Consistent marginals for the spin-(1, 3/2) Heisenberg chain with three-site exchange

Each cell n ∈ ℤ has spins aₙ and bₙ of lengths 1 and 3/2 (ħ = 1), and

H = Σₙ [aₙ·bₙ + bₙ·aₙ₊₁ + 0.25 ({aₙ·bₙ, bₙ·aₙ₊₁} + {bₙ·aₙ₊₁, aₙ₊₁·bₙ₊₁})],

where braces are an anticommutator. Bound the ground-state energy per cell, e, by requiring a cluster's density matrix to look translation invariant.

Gaps and percentages come from the printed, rounded numbers, unless stated otherwise.

On the consecutive sites b₁, a₂, b₂, a₃, b₃ (written b₁…b₃), sharing each term equally among its copies gives

K = (1/2) (a₂·b₂ + a₃·b₃ + b₁·a₂ + b₂·a₃) + (1/4) {a₂·b₂, b₂·a₃} + (1/8) ({b₁·a₂, a₂·b₂} + {b₂·a₃, a₃·b₃}),

whose translates add up to H. The lowest sectors of K begin at −3.719 for total spin ½ (15 multiplets), −4.060 for 3/2 (24) and −3.619 for 5/2 (24). So e ≥ −4.060 (bounds are verified and rounded outwards). Averaged over translations, the true state has the same reduced density matrix (marginal) on b₁a₂b₂ and b₂a₃b₃, and minimizing ⟨K⟩ under that condition raises the bound to −3.898. To see what matters, each row below requires one more operator to have the same mean on all its copies in the cluster. Each was picked for its gain and simplicity, from up to 13 tried at that step. Any last rows that gained almost nothing are left out.

operator | copies' means in the previous optimal density matrix | e ≥ | part of the full gain so far | lost if only this row is dropped (from unrounded values)
aₙ·bₙ | −0.50, −0.97 | −4.023 | 23% | 24%
bₙ·aₙ₊₁ | −0.25, 0.53 | −3.939 | 75% | 24%
(aₙ·bₙ)² | 3.76, 3.54 | −3.927 | 82% | 8%
(bₙ·aₙ₊₁)² | 3.70, 3.94 | −3.915 | 90% | 8%
{aₙ₊₁·bₙ, bₙ·bₙ₊₁} (anticommutator) | 1.21, 1.69 | −3.912 | 91% | 2%
{bₙ·bₙ₊₁, bₙ₊₁·aₙ₊₁} (anticommutator) | 1.35, 0.74 | −3.908 | 94% | 2%

The multipliers of these conditions add terms that cancel between translates. Rounded, they give the certificate

K′ = 1.12 a₂·b₂ − 0.12 a₃·b₃ − 0.12 b₁·a₂ + 1.12 b₂·a₃ + 0.25 {a₂·b₂, b₂·a₃} + 0.125 {b₁·a₂, a₂·b₂} + 0.125 {b₂·a₃, a₃·b₃} + 0.1 (a₂·b₂)² − 0.1 (a₃·b₃)² − 0.1 (b₁·a₂)² + 0.1 (b₂·a₃)² − 0.02 {a₂·b₁, b₁·b₂} + 0.02 {a₃·b₂, b₂·b₃} + 0.02 {b₁·b₂, b₂·a₂} − 0.02 {b₂·b₃, b₃·a₃}.

The lowest sectors of K′ begin at −3.437 for total spin ½, −3.916 for 3/2 and −3.328 for 5/2. So e ≥ −3.916. The last row's −3.908 uses the multipliers before rounding, and the full −3.898 uses all the conditions, in separate certificates.

Matrix-product states of bond dimension χ give e ≤ −3.384 (χ = 2), −3.602 (χ = 4), −3.628 (χ = 8), −3.640 (χ = 16) and −3.643 (χ = 32). The best product state found has −2.250, so the correlation energy is about 1.393. The table's three lower bounds impose no condition, equal means for the terms of H, and equal marginals. The gap from the third to −3.643 is given relative to the correlation energy.

best cluster tried of each length | states | no condition | terms of H | marginals | gap | time
a₁…b₂ | 144 | −4.25 | −4.25 | −4.25 | 44% | 0.08 s
b₁…b₃ | 576 | −4.060 | −3.939 | −3.898 | 18% | 0.2 s
a₁…b₃ | 1728 | −3.802 | −3.769 | −3.753 | 7.9% | 0.3 s
a₁…a₄ | 5184 | −3.796 | −3.731 | −3.727 | 6.0% | 2 s

Hence −3.727 ≤ e ≤ −3.643. The lower bound comes from the marginals on a₁…a₄, by a separate certificate that is not printed. On a₁…a₄, operators outside H close 5% of the gap left at −3.731.

uncertified mean | optimum on 5 spins | on 7 | trial state
aₙ·bₙ | −0.514 | −0.574 | 1.124
bₙ·aₙ₊₁ | −0.514 | −0.574 | −2.323
{aₙ·bₙ, bₙ·aₙ₊₁} | −6.082 | −5.208 | −4.961
{bₙ·aₙ₊₁, aₙ₊₁·bₙ₊₁} | −5.399 | −5.102 | −4.817
(aₙ·bₙ)² | 3.731 | 3.869 | 2.106
(bₙ·aₙ₊₁)² | 3.731 | 3.869 | 5.646
{aₙ₊₁·bₙ, bₙ·bₙ₊₁} | 1.522 | 1.230 | 8.864
{bₙ·bₙ₊₁, bₙ₊₁·aₙ₊₁} | 1.522 | 1.230 | −6.944

The optimum has entropy 2.00 bits on b₁…b₃ but 3.56 on b₁a₂b₂, a drop that no translation-invariant state can have. On a₁…a₄ the drop is 1.6 bits.

With coefficient g on O = {aₙ·bₙ, bₙ·aₙ₊₁} + {bₙ·aₙ₊₁, aₙ₊₁·bₙ₊₁}, equal marginals within a₁…b₃ and freshly optimized trial states with χ ≤ 16 give:

g | e ≥ | e ≤ | product state | gap | ⟨O⟩ at the optimum | in the trial state
0.125 | −2.657 | −2.630 | −1.881 | 3.6% | −4.403 | −4.405
0.25 | −3.753 | −3.640 | −2.250 | 8.1% | −10.506 | −9.759
0.375 | −5.116 | −4.916 | −3.375 | 13% | −11.143 | −10.489
0.5 | −6.522 | −6.243 | −4.500 | 16% | −11.333 | −10.714
0.75 | −9.375 | −8.944 | −6.750 | 20% | −11.461 | −10.866